Certifying the spin gap of a C₉H₇ anion with one triangle and one heptagon in the extended Hubbard model

The neutral parent is C₉H₇, with the SMILES [CH2]C1=CC=C2C=C2C=C1. Its nine carbons, numbered in that order, have one π orbital each, and the 10 bonds are 1–2–…–9, 2–9 and 5–7. The Hamiltonian is H = −t Σ hᵢⱼ + U Σ nᵢ↑nᵢ↓ + V Σ (nᵢ − 1)(nⱼ − 1), where hᵢⱼ = Σσ (c†ᵢσ cⱼσ + h.c.) hops along a bond. Here t = 1, U = 6 and V = 1.5 on the bonds, so energies are in units of t.

For 10 π electrons in this finite lattice model, E(S) is the lowest energy with total spin S. Which spin lies lowest, and by how much?

Bounds are rounded outwards (lower ones down, upper ones up). Gaps and ratios come from the rounded numbers.

The Hückel levels are −2.414, −1.802, −1.247, −0.445, 0.414, 0.445, 1.247, 1.802 and 2, so 10 free electrons close a shell below a gap of 0.031. Atom by atom, the frontier orbitals are (0.58, −0.24, −0.24, 0.34, 0.10, −0.48, 0.10, 0.34, −0.24) at 0.414 and (0, 0, 0.52, −0.23, −0.42, 0, 0.42, 0.23, −0.52) at 0.445. The table has the first four of the five possible spins.

S | multiplets | free electrons | E(S) ≤ (Lanczos vector)
0 | 5,292 | −10.99 | −0.026
1 | 7,560 | −10.96 | −0.156
2 | 2,700 | −9.27 | 0.507
3 | 315 | −6.22 | 2.013

The trial states suggest Δ = E(0) − E(1) ≈ 0.130, but a positive lower bound on Δ needs a lower bound on E(0) above −0.156. We minimize ⟨H⟩ over moments for which ⟨A†B⟩ is a positive semidefinite matrix, and verify the dual solution in interval arithmetic. The sector enters as ⟨A†Z⟩ = 0 for Z = Σnᵢ − 10 and the total Sᶻ − S and S⁺, which annihilate a multiplet's top state. Moments are averaged over the symmetry (3↔9, 4↔8, 5↔7). Rung 0 draws A and B from 1, cᵢσ, nᵢ, nᵢ↑nᵢ↓, cᵢ↑cᵢ↓ and the spins Sᵢ, and each later rung adds a family, all together with adjoints, spin-rotated images and i ↔ j.

rung | added | moments | seconds | E(0) ≥ | E(1) ≥ | Δ ≥ | Δ ≤
0 | – | 156 and 282 | 0.3 | −5.920 | −5.912 | −5.764 | 5.886
1 | nᵢ↓cᵢ↑ on the 9 atoms | 216 and 402 | 0.2 | −3.128 | −2.863 | −2.972 | 2.837
2 | c†c and cc on all 36 pairs (the D, Q and G conditions) | 1131 and 2844 | 48 | −1.120 | −0.881 | −0.964 | 0.855
3 | Sᶻᵢcⱼ↑ + S⁻ᵢcⱼ↓ on the 10 bonds | 1285 and 3155 | 52 | −1.035 | −0.843 | −0.879 | 0.817
4 | nᵢcⱼ↑ on the 10 bonds | 1573 and 3743 | 63 | −0.908 | −0.713 | −0.752 | 0.687

No rung proves Δ > 0: the last leaves 0.882 between the bounds on E(0), which is 6.8 times the expected gap. The differences of each rung's two lower bounds, −0.265, −0.239, −0.192 and −0.195 from rung 1 on, are only estimates, and rungs 1, 2, 3 and 4 have the sign opposite to the trial states'.

Fixing Sᶻ = 0 alone could never prove this order, since the triplet has such a component too. At rung 1 the bound with no condition on the spin is −3.128, against −3.128 for S = 0.

Some uncertified moments at rung 4, beside the symmetry-averaged trial states', are:

moment | S = 0, optimum | S = 0, trial | S = 1, optimum | S = 1, trial
⟨Sᶻ₁⟩ | 0.000 | 0.000 | 0.273 | 0.277
⟨Sᶻ₂⟩ | 0.000 | 0.000 | −0.040 | −0.116
⟨Sᶻ₃⟩ | 0.000 | 0.000 | 0.172 | 0.250
⟨Sᶻ₄⟩ | 0.000 | 0.000 | 0.013 | −0.068
⟨Sᶻ₅⟩ | 0.000 | 0.000 | 0.107 | 0.135
⟨Sᶻ₆⟩ | 0.000 | 0.000 | 0.185 | 0.204
⟨h₁₂⟩ | 0.971 | 0.880 | 0.900 | 1.008
⟨h₂₃⟩ | 0.832 | 0.867 | 0.847 | 0.765
⟨h₃₄⟩ | 0.969 | 1.047 | 0.942 | 0.967
⟨h₄₅⟩ | 0.991 | 0.972 | 0.991 | 1.054
⟨h₅₆⟩ | 0.749 | 0.730 | 0.713 | 0.747
⟨h₅₇⟩ | 0.547 | 0.488 | 0.624 | 0.636
electrons per orbital at −0.445 | 1.602 | 1.700 | 1.555 | 1.652
electrons per orbital at 0.414 | 0.924 | 1.028 | 0.995 | 1.017
electrons per orbital at 0.445 | 1.040 | 0.966 | 1.005 | 1.014
electrons per orbital at 1.247 | 0.396 | 0.338 | 0.438 | 0.375

For other values of V the first rungs give these lower bounds on Δ.

V | E(1) ≤ | E(0) ≤ | difference | rung 1 | rung 2
0 | 0.691 | 0.809 | 0.118 | −1.557 | −0.815
0.75 | 0.329 | 0.449 | 0.120 | −2.222 | −0.877
3 | −1.888 | −1.691 | 0.197 | −4.848 | −0.893
6 | −15.547 | −19.921 | −4.374 | −8.152 | −4.530